A moment bootstrap for the spinless t–V model on the strained honeycomb lattice at n = 1/2

Spinless fermions move on an infinite two-dimensional lattice with sites A and B in each cell. Each cell's bonds, with the far end's cell offset in brackets, are of two types:
  α (zigzag chains): B–A(1,0), B–A(0,1), with t = 1
  β (between chains): A–B, with t = 2
Each site has three bonds.

  H = Σ_bonds [−t T_ij + V q_i q_j],

with T_ij = c†_i c_j + h.c. and q_i = n_i − ½. Here V = 0.5. There are n = 1/2 fermions per site, or 1 per cell, and e is the ground-state energy per site. Which families of operators raise the lower bound on e most?

Bounds on e are rounded outwards (lower ones down, upper ones up), and a tiny safety margin can shift even round values. Gaps and percentages come from the rounded bounds.

For any operators O_a, the matrix ⟨O_a† O_b⟩ is positive semidefinite. The expectation values (moments) of a ground state averaged over the symmetries of H, particle–hole included, obey this. So the least energy of all symmetric moments that do, and that have the given density, is a lower bound, which a sum of squares certifies. Sites are named by position, so B10 is site B of cell (1,0). The equation of motion
  [c(A11), H] = −[c(B01) + c(B10)] − 2 c(B11) + 0.5 [q(B01) + q(B10) + q(B11)] c(A11)
suggests which O to try.

Positive density matrices on single bonds, kept throughout, give e ≥ −2.18751. At that optimum the amplitudes g = ⟨c†_i c_j⟩ around a site have Σg² = 3 × 0.500² ≈ 0.750, above Pauli's limit ⟨n⟩(1 − ⟨n⟩) = 0.500 × 0.500 ≈ 0.250. Operators are taken from windows: those of radius 0 to 6, counted in bonds, around the site A00 hold 1, 4, 10, 19, 31, 46 and 64 sites. Taking as O every c_i and c†_i in the largest window gives −1.32455. With windows of radius 0, 1, 2, 3, 5 and 6 this bound is −2.18751, −1.41225, −1.35858, −1.33728, −1.32645 and −1.32455.

Upper bounds come from trial states. Uncorrelated sites, filled at random, have energy 0. A Hartree–Fock state with about equal densities on all sites gives e ≤ −1.18808. Separate strips holding 8/9 of the bonds, in matrix-product states of bond dimension 50, give e ≤ −1.16642. A gap is the distance from a lower bound to −1.18808, relative to the energy 1.18808 gained over the uncorrelated sites.

Each round now tries every remaining family and keeps the best. One-site operators fill the window of radius 5, and the others that of radius 4, which has 36 bonds. Here a pair i, j is a bond; a triple i, j, k is any three connected sites; l is two bonds from i. Adjoints are included. The 6-site ρ is the density matrix of the sites B00 A01 B01 A10 B10 A11. A ground state also has ⟨[H, O]⟩ = 0, which is tried for number-conserving O of low degree whose equation needs no new moments. Trials above a size limit were skipped. Each entry is the rise of the rounded lower bound, in percent of the distance 0.13647 from −1.32455 to the upper bound, and 0 stands for anything under 0.05.
family | new moments at first | round 1 | round 2 | round 3
{n_i, c†_i c_j} | 192 | 70.6 | 0.8 | kept
c_i c_j | 65 | 0 | 0 | 0
q_i c_j | 234 | 92.2 | kept | kept
c†_i c_j c_k | 983 | 0 | not tried | not tried
q_i q_j c_k | 1065 | 85.9 | not tried | not tried
c†_i c_l | 401 | 0 | 0 | 0.3
c_i c_l | 207 | 0 | 0 | 0
q_i c_l | 581 | 0 | not tried | not tried
6-site ρ | 84 | 50.5 | 0.6 | 0.1
⟨[H, O]⟩ = 0 | 0 | no equations | 0 | 0
Most of what {n_i, c†_i c_j} offered in round 1 is also supplied by q_i c_j. Most of what 6-site ρ offered in round 1 is also supplied by q_i c_j.

In the ladder each row adds to those above it. The last columns are some uncertified means at one optimum. Sums and limits use their unrounded values.
added | moments | largest matrix | seconds for this solve alone | lower bound | gap | T_ij on α | q_i q_j on α | T_ij on β | q_i q_j on β | Σg² | Pauli's limit
bonds only | 4 | 2 | <0.1 | −2.18751 | 84% | 1.000 | −0.250 | 1.000 | −0.250 | 0.750 | 0.250
c_i | 59 | 64 | <0.1 | −1.32455 | 11% | 0.304 | −0.250 | 0.833 | −0.250 | 0.220 | 0.250
q_i c_j | 293 | 136 | 0.5 | −1.19872 | 0.90% | 0.294 | −0.044 | 0.836 | −0.185 | 0.218 | 0.250
{n_i, c†_i c_j} | 481 | 136 | 1 | −1.19765 | 0.81% | 0.296 | −0.040 | 0.836 | −0.184 | 0.218 | 0.250
c†_i c_l | 1038 | 251 | 6 | −1.19718 | 0.77% | 0.295 | −0.039 | 0.837 | −0.183 | 0.219 | 0.250

From the bound −1.19718 after round 3, leaving out c_i costs 0.03117; q_i c_j costs 0.01239; {n_i, c†_i c_j} costs 0.00154; c†_i c_l costs 0.00047.

The gap 0.00910 of the best bound splits among the terms of H by the difference of their uncertified means:
term | coefficient per site | mean in the bound | in the best trial state | part of the gap
T_ij on α bonds | −1 | 0.2951 | 0.2750 | 0.0201
q_i q_j on α bonds | 0.5 | −0.0387 | −0.0189 | 0.0099
T_ij on β bonds | −1 | 0.8369 | 0.8576 | −0.0207
q_i q_j on β bonds | 0.25 | −0.1832 | −0.1839 | −0.0002

Result: −1.19718 ≤ e ≤ −1.18808, a gap of 0.77%.